Shooting with a truncated series for a Coulomb-plus-linear potential in two dimensions

(a) A particle in two dimensions has H = −∇² + V with V = 9r − 16/r (ħ²/2m = 1). E₀ is its lowest energy. Enclose E₀ with a few terms of a Taylor series.
(b) E₀ is its lowest energy with angular momentum ℓ = 1. The rest is as in (a).
(c) E₀ is its lowest energy with angular momentum ℓ = 3. The rest is as in (a).

Bounds are rounded outwards (lower ones down, upper ones up). Gaps and percentages come from the rounded numbers as printed.

(a) The ground state has no node, so work among radial states. Here ∇²ψ = ψ″ + ψ′/r, with weight r.

Solve (H − E)Pφ = 0 by a series P = Σcₙrⁿ with c₀ = 1, and cut it off, leaving (H − E)Pφ = Rφ. If P > 0 and R ≥ 0, Barta's inequality gives E₀ ≥ E. If R ≤ 0 up to a first zero of P, then Pφ cut off there is a trial state, and E₀ ≤ E.

With E = −511/2 and φ = e^(−16r), n²cₙ = (32n − 32)cₙ₋₁ − (1/2)cₙ₋₂ + 9cₙ₋₃. So c₁ = 0, c₂ = (−1/2)/4 = −1/8 and c₃ = (−8 + 9)/9 = 1/9. Stopping there,
  P = r³/9 − r²/8 + 1 = (1/9)r(r − 3)² + (1/4)(r − 2)² + 7r²/24 > 0
  R = r⁴ − 85r³/72 + 515r²/48 = r²(r − 3)² + 347r³/72 + 83r²/48 ≥ 0
so E₀ ≥ −511/2 = −255.5.

With E = −1277/5 and φ = e^(−16r), n²cₙ = (32n − 32)cₙ₋₁ − (3/5)cₙ₋₂ + 9cₙ₋₃. So c₁ = 0 and c₂ = (−3/5)/4 = −3/20. Stopping there,
  P(3) = 1 − 27/20 < 0
  −R = 27r³/20 − 9r²/100 + 3r/5 = (27/20)r(r − 1/30)² + 1197r/2000 ≥ 0 up to r = 3
so E₀ ≤ −1277/5 = −255.4.

So −255.500 ≤ E₀ ≤ −255.400, a gap of 0.039% of the kinetic energy (257). Numerically (uncertified) E₀ ≈ −255.4380. On the same scale the lower bound misses it by 0.024%, and the upper by 0.015%.

(b) Writing ψ = re^(iθ)f(r) makes f a radial function in 4 dimensions, with ∇²f = f″ + 3f′/r and weight r³.

With E = −76/3 and φ = e^(−5r), n(n + 2)cₙ = (10n − 11)cₙ₋₁ + (1/3)cₙ₋₂ + 9cₙ₋₃. So c₁ = (−1)/3 = −1/3, c₂ = (−3 + 1/3)/8 = −1/3 and c₃ = (−19/3 − 1/9 + 9)/15 = 23/135. Stopping there,
  P = 23r³/135 − r²/3 − r/3 + 1 = (r − 7/4)²(23r/135 + 71/270) + 47r/720 + 841/4320 > 0
  R = 23r⁴/15 − 1192r³/405 + 247r²/135 = (23/15)r²(r − 1)² + 10r³/81 + 8r²/27 ≥ 0
so E₀ ≥ −76/3 > −25.334.

With E = −251/10 and φ = e^(−11r/2), n(n + 2)cₙ = (11n − 21/2)cₙ₋₁ − (103/20)cₙ₋₂ + 9cₙ₋₃. So c₁ = (1/2)/3 = 1/6 and c₂ = (23/12 − 103/20)/8 = −97/240. Stopping there,
  P(2) = 1 + 1/3 − 97/60 < 0
  −R = 291r³/80 − 17191r²/4800 + 457r/480 = (291/80)r(r − 1/2)² + 269r²/4800 + 41r/960 ≥ 0 up to r = 2
so E₀ ≤ −251/10 = −25.1.

So −25.334 ≤ E₀ ≤ −25.100, a gap of 0.74% of the kinetic energy (31.5). Numerically (uncertified) E₀ ≈ −25.1782. On the same scale the lower bound misses it by 0.49%, and the upper by 0.25%.

(c) Writing ψ = r³e^(3iθ)f(r) makes f a radial function in 8 dimensions, with ∇²f = f″ + 7f′/r and weight r⁷.

With E = 11/2 and φ = e^(−9r/2), n(n + 6)cₙ = (9n + 13/2)cₙ₋₁ − (103/4)cₙ₋₂ + 9cₙ₋₃. So c₁ = (31/2)/7 = 31/14 and c₂ = (217/4 − 103/4)/16 = 57/32. Stopping there,
  P = 57r²/32 + 31r/14 + 1 > 0
  R = 513r³/32 − 23241r²/896 + 5221r/448 = (513/32)r(r − 5/6)² + 699r²/896 + 467r/896 ≥ 0
so E₀ ≥ 11/2 = 5.5.

With E = 8 and φ = e^(−3r), n(n + 6)cₙ = (6n − 1)cₙ₋₁ − 17cₙ₋₂ + 9cₙ₋₃. So c₁ = 5/7 and c₂ = (55/7 − 17)/16 = −4/7. Stopping there,
  P(3) = 1 + 15/7 − 36/7 < 0
  −R = 36r³/7 − 113r²/7 + 90r/7 = (36/7)r(r − 113/72)² + 191r/1008 ≥ 0 up to r = 3
so E₀ ≤ 8.

So 5.50 ≤ E₀ ≤ 8.00, a gap of 19% of the kinetic energy (13.1). Numerically (uncertified) E₀ ≈ 6.335. On the same scale the lower bound misses it by 6.4%, and the upper by 13%.